Rotational levels of ³¹P¹²⁷I up to J = 80

For the ³Σ⁻ state of ³¹P¹²⁷I, with electron spin ignored, let ρ = r/(2.399 Å) > 0 be the scaled bond length and z = 1 − 1/ρ. At rotational quantum number J, in cm⁻¹,

H_J = 0.1176(−d²/dρ² + J(J + 1)/ρ²) + V, V = 280900z² − 393000z³ − 288000z⁴ − 856000z⁵ + 20000000z⁶.

The constant B = 0.1176 belongs to the reduced mass 24.897 u. V was fitted to CCSD(T)/def2-TZVPP energies from 2.18 to 2.72 Å (rms error 1 cm⁻¹ about its unrounded minimum) and made to keep a single well outside that range; the rounded numbers define H_J.

Bound the lowest eigenvalue E(J) for J ≤ 80, and the rotational constant B₀ = 0.1176⟨1/ρ²⟩ of the J = 0 state. All claims are about this model, not about experiment.

Bounds, including the coefficients of linear ones, the range of B₀'s percentage change and any figure marked "at least", are rounded outwards (lower ones down, upper ones up). Gaps and percentages come from the printed numbers.

By Sturm's theorem V ≥ 215870z² for all z < 1. The right side is Kratzer's potential, 215870/ρ² − 431740/ρ + 215870. Its 1/ρ² term joins the centrifugal one, leaving a Coulomb problem at any J. With g = 215870/0.1176 = 1835629.25 and n = ½ + √(g + (J + ½)²),

E(J) ≥ 215870·(1 − g/n²).

At J = 0, n = 1355.354052 and E ≥ 159.2; at J = 80, n = 1357.743347 and E ≥ 917.7. The curve 215000z², also under V and with its own g = 1828231.29, gives a lower bound β on the next level when n is raised by 1.

Trial functions ρ^p exp(−bρ) have rational moments. For J = 0 take p = 1542.05 and b = 1540, so that (3084.1 − k)⟨zᵏ⁺¹⟩ = (4.1 − 2k)⟨zᵏ⟩ + k⟨zᵏ⁻¹⟩ and ⟨z⟩ = 0.00133, ⟨z²⟩ = 0.00032525, ⟨z³⟩ = 8.73×10⁻⁷, ⟨z⁴⟩ = 3.16×10⁻⁷, ⟨z⁵⟩ = 7.34×10⁻¹⁰ and ⟨z⁶⟩ = 5.12×10⁻¹⁰. The kinetic energy is 0.1176·1540²/3083.1 = 90.461 and ⟨V⟩ = 91.364 − 0.343 − 0.091 − 0.001 + 0.010. The sum ε, rounded up below, is an upper bound, and with the variance σ² Temple's lower bound is ε − σ²/(β − ε).

J | Kratzer's bound | p | b | ε | σ² | β | Temple's bound
0 | 159.2 | 1542.05 | 1540 | 181.41 | 32.2 | 476.2 | 181.29
20 | 208.5 | 1542.3 | 1540 | 230.67 | 32.1 | 525.4 | 230.55
40 | 351.7 | 1543.1 | 1540 | 373.69 | 31.9 | 668.3 | 373.57
60 | 588.3 | 1539.4 | 1535 | 610.15 | 32.1 | 904.3 | 610.03
80 | 917.7 | 1536.24 | 1530 | 939.60 | 32.2 | 1233.1 | 939.48

At J = 80 the gap between the bounds, relative to the rotational energy 758.2, is 2.9% with Kratzer's curve (200 ms) and 0.016% with Temple's (70 ms, given β). Mixing in the powers ρ^(p−2) to ρ^(p+2) gives [939.561938, 939.561985], or 6.2×10⁻⁶% (5 ms, given β, p and b), and with ρ^(p−4) to ρ^(p+4) the gap is 1.3×10⁻⁷% (7 ms). Those nine functions give 181.370858 ≤ E(0) ≤ 181.370859, 230.638684 ≤ E(20) ≤ 230.638685, 373.651174 ≤ E(40) ≤ 373.651175, 610.118907 ≤ E(60) ≤ 610.118908 and 939.561977 ≤ E(80) ≤ 939.561978.

H_J is linear in λ = J(J + 1), so E is a minimum of linear functions and concave in λ. It lies above the chord from λ = 0 to 6480, and below the line given by the J = 0 trial function, whose ⟨1/ρ²⟩ is 3080²/(3084.1·3083.1). For all 81 values of J at once,

181.37 + 0.117004λ ≤ E(J) ≤ 181.41 + 0.117326λ.

At J = 40 (λ = 1640) this reads 373.25656 ≤ E ≤ 373.82464. The chord loses 0.39 there, against 22 for Kratzer's curve.

B₀ is the slope at λ = 0, so it lies between the slopes of the chords on either side. The operator is just as well defined for the unphysical λ = ±¼. Thirteen functions give E ≥ 181.3415275870 at λ = −¼, E ≤ 181.3708588610 at 0 and E ≥ 181.4001901286 at ¼, so 0.117325070 ≤ B₀ ≤ 0.117325096. Zero-point motion thus changes the rotational constant of ³¹P¹²⁷I by −0.2338% to −0.2337%. Dunham's first-order estimate, with ω = 2√(0.1176·280900) and a₁ = −393000/280900 − 2, is B + 3B²(1 + a₁)/ω = 0.11732618, too high by at least 1.0×10⁻⁶.

Concavity also makes the rigid rotor E(0) + B₀λ an upper bound. Its certified excess, beside the usual centrifugal estimate (0.1176²/280900)λ², is:

J | excess | estimate
20 | [0.008702, 0.008716] | 0.0086848
40 | [0.132797, 0.132843] | 0.132419
60 | [0.661706, 0.661804] | 0.65952
80 | [2.07533, 2.07551] | 2.06734

At J = 80 the estimate is too low by at least 0.0079.

Gaps and ratios use the printed bounds unless stated. Intermediate decimals and uncertified values are each rounded from full precision.